Free energy of the Ising antiferromagnet on the corner-sharing octahedral lattice with two types of bond

The infinite corner-sharing octahedral lattice has sites A, B and C in each cell (x,y,z). With a bare letter meaning cell 0, the bonds of type 1 are the translates of A–B(−1,0,0), A–B(0,0,−1), A–C(0,−1,0), A–C(0,0,−1), B–C(1,0,0) and B–C(0,−1,0); those of type 2 are the translates of A–B, A–B(−1,0,−1), A–C, A–C(0,−1,−1), B–C and B–C(1,−1,0). Each site has a spin + or −, and δᵢⱼ is 1 for equal spins and 0 otherwise. The Boltzmann weight has a factor (4/5)^δᵢⱼ for each bond of type 1 and (2/3)^δᵢⱼ for each bond of type 2. Up to a shift of the energy's zero, that is H = −ΣJσᵢσⱼ with βJ₁ = −0.112 and βJ₂ = −0.203. Z sums these weights on a box of N sites with free boundaries. Bound p = lim (ln Z)/N, which is −βf per site.

Bounds are rounded outwards (lower ones down, upper ones up). Gaps and percentages come from the printed numbers.

The best product state found is uniform. By Gibbs–Bogoliubov, p is at least any state's entropy plus its mean log weight, here ln 2 + ln(4/5) + ln(2/3), so p ≥ 0.0645.

Order the sites by z, then y, then x, then letter, and write the weight as a product of one factor W per site, which depends on that site and on a few earlier ones, its shield. Summing over the last site turns its W into a number R(shield), and so on backwards, so each site multiplies Z by between min R and max R. Moving a positive factor from some sites in one W to their translates in another leaves p unchanged, and can make R more even. Each site is numbered 0, and its shield 1, 2, … is the first k of its list, but always includes those before the semicolon, with which it interacts.
A: B(−1,0,0), C(0,−1,0), C(0,0,−1), B(0,0,−1), B(−1,0,−1), C(0,−1,−1); C(1,−1,0), C(−1,0,0), B(−1,1,−1), C(1,−1,−1), B(0,1,−1), C(1,0,−1)
B: A, C(1,−1,0), C(0,−1,0); B(−1,0,0), B(0,0,−1), C(1,−1,−1), C(1,0,−1), B(1,0,−1), C(2,−1,0), B(0,1,−1), C(−1,0,0), B(−1,1,−1)
C: B, A, B(−1,0,0); C(−1,0,0), B(−1,1,−1), C(0,0,−1), C(0,−1,0), B(0,1,−1), C(0,1,−1), B(−2,1,−1), C(−1,0,−1), C(−1,1,−1)
Shield states are listed up to reversing all spins.

With nothing moved, only the sites that interact with site 0 matter.
A: W = (4/5)^(δ₀₁ + δ₀₂ + δ₀₃ + δ₀₄) · (2/3)^(δ₀₅ + δ₀₆). The 32 sums run from R(++−−+−) = 2×0.42667 ≈ 0.8533 to R(++++++) = 0.182 + 1 = 1.182.
B: W = (4/5)^δ₀₃ · (2/3)^(δ₀₁ + δ₀₂), so R(+++) = 16/45 + 1 = 61/45, R(++−) = 4/9 + 4/5 = 56/45, R(+−+) = R(+−−) = 8/15 + 2/3 = 6/5.
C: W = (4/5)^δ₀₃ · (2/3)^(δ₀₁ + δ₀₂), so R(+++) = 16/45 + 1 = 61/45, R(++−) = 4/9 + 4/5 = 56/45, R(+−+) = R(+−−) = 8/15 + 2/3 = 6/5.
Hence, rounding outwards, 0.8533 × 6/5 × 6/5 ≤ e^(3p) ≤ 1.183 × 61/45 × 61/45, and 0.068 ≤ p ≤ 0.259.

At k = 3, move factors from 4,6 of A to 0,3 of B; 5,6 of A to 0,2 of B; 3,5 of A to 0,3 of C; 2,3 of C to 0,1 of A; 1,2 of C to 0,1 of B and 4,5 of A to 1,3 of C.
A: W = (4/5)^(δ₀₁ + δ₀₂ + δ₀₃ + δ₀₄) · (2/3)^(δ₀₅ + δ₀₆) · (9/10)^δ₄₆ · (15/17)^δ₅₆ · (14/15)^δ₃₅ · (31/30)^(δ₀₁ + δ₄₅). The 32 sums run from R(++−−−−) = 0.5065 + 0.2179 = 0.7244 to R(+++−−+) = 0.3645 + 0.5511 = 0.9156.
B: W = (4/5)^δ₀₃ · (2/3)^(δ₀₁ + δ₀₂) · (10/9)^δ₀₃ · (17/15)^δ₀₂ · (13/12)^δ₀₁, so R(+++) = 0.485 + 1 = 1.485, R(++−) = 0.546 + 0.889 = 1.435, R(+−+) = 0.642 + 0.756 = 1.398, R(+−−) = 0.722 + 0.672 = 1.394.
C: W = (4/5)^δ₀₃ · (2/3)^(δ₀₁ + δ₀₂) · (15/14)^δ₀₃ · (30/31)^(δ₁₃ + δ₂₃) · (12/13)^δ₁₂, so R(+++) = 0.3293 + 0.8645 ≈ 1.194, R(++−) = 0.410 + 0.791 = 1.201, R(+−+) = R(+−−) = 0.553 + 0.645 = 1.198.
Hence, rounding outwards, 0.7243 × 1.393 × 1.193 ≤ e^(3p) ≤ 0.9156 × 1.486 × 1.202, and 0.061 ≤ p ≤ 0.164.

Next, arbitrary moved factors are optimized for each side separately, the lower one by a local search. The upper bound is then the Markov entropy decomposition, which replaces the entropy per site by that of a site given its shield. Gaps are relative to Δ = p − 0.0645, the gain over uniformly random states, which is 0.0449 at the midpoint of the best bounds.
k | shield states | p ≥ | p ≤ | gap/Δ | time
3 | 40 | 0.076 | 0.144 | 151% | 0.08 s
4 | 48 | 0.084 | 0.134 | 111% | 0.08 s
5 | 64 | 0.088 | 0.132 | 98% | 0.08 s
6 | 96 | 0.090 | 0.127 | 82% | 0.1 s
8 | 384 | 0.100 | 0.117 | 38% | 0.1 s
10 | 1,536 | 0.1045 | 0.1139 | 21% | 0.5 s
12 | 6,144 | 0.1064 | 0.1123 | 13% | 4 s

The Bethe approximation, 0.1178, lies 12% of Δ above the best upper bound. At k = 8, the upper bound is 0.259 with nothing moved, no better with one-site factors, 0.118 with pairs, no better with triples and 0.117 with four-site factors, as with all factors.

The local distribution that attains the k = 12 upper bound has, uncertified, ⟨δᵢⱼ⟩ = 0.449 on type 1 and ⟨δᵢⱼ⟩ = 0.417 on type 2, against 0.500 and 0.500 in the product state. With the weight (2/3)^(δᵢⱼ) changed to w^(δᵢⱼ), the bounds on p are these.
w | product state ≥ | k = 8 ≥ | k = 8 ≤
1/3 | −0.592 | −0.448 | −0.403
1/2 | −0.224 | −0.138 | −0.109
3/5 | −0.041 | 0.011 | 0.032
2/3 | 0.064 | 0.100 | 0.117
3/4 | 0.182 | 0.204 | 0.217
4/5 | 0.246 | 0.263 | 0.274
7/8 | 0.336 | 0.3472 | 0.3559